Onsager's bound for 57 line charges in an anisotropic harmonic trap

57 classical line charges (or point vortices) move in a plane, each of charge q = 1. A pair at distance r has the energy −qq′ ln r, and the trap gives each particle (x² + 16y²)/2. Enclose the lowest energy E₀.

Bounds are rounded outwards (lower ones down, upper ones up). Gaps come from the printed bounds.

Onsager's idea is to smear each charge over a disc of radius a. By Newton's theorem that can only lower the repulsions, and it adds the self-energy q²(1/8 − ½ ln a). The result is a charged fluid, whose energy is convex in its density, so it can't lie below the fluid's equilibrium.

The fluid. A uniform ellipse with charge Q = 57 and semi-axes X, Y has the inner field 2Q(x/X, y/Y)/(X + Y). To cancel the trap it needs X(X + Y) = 114 and Y(X + Y) = 57/8. So (X + Y)² = 969/8, X = 10.3583 and Y = 0.6474. Its energy is Q²[3/8 − ½ ln((X + Y)/2)] = 3249[3/8 − ¼ ln(969/32)] = −1551.827.

Smearing also raises a particle's trap energy by (17/8)qa². The two costs are least at a² = (2/17)q, when the disc has the fluid's density, and then total q²(3/8 − ½ ln a). So a = 0.343, and with the unrounded a each particle costs 0.91002. Subtracting 51.871 gives E₀ ≥ −1603.698.

The best of 300 numerical descents gives −1603.698 ≤ E₀ ≤ −1603.202. Smearing adds 1.676 to each of its second moments Σqx², which the table compares with the fluid's.
axis | fluid's edge | farthest particle | fluid's moment | crystal's | smeared crystal's
x | 10.36 | 9.75 | 1529 | 1528 | 1530
y | 0.65 | 0.32 | 5.972 | 4.244 | 5.920

Overlapping discs account for 12.8% of the gap (uncertified, from unrounded values): 75 pairs within 0.69, the closest at 0.55. The rest is the smeared crystal's energy above the fluid's. Relative to Σq² = 57, the gap is 0.87%. Other shapes, each at its best size, do no better:
smearing | lower bound | gap
hollow rings | −1606.46 | 5.7%
Gaussian clouds | −1604.80 | 2.8%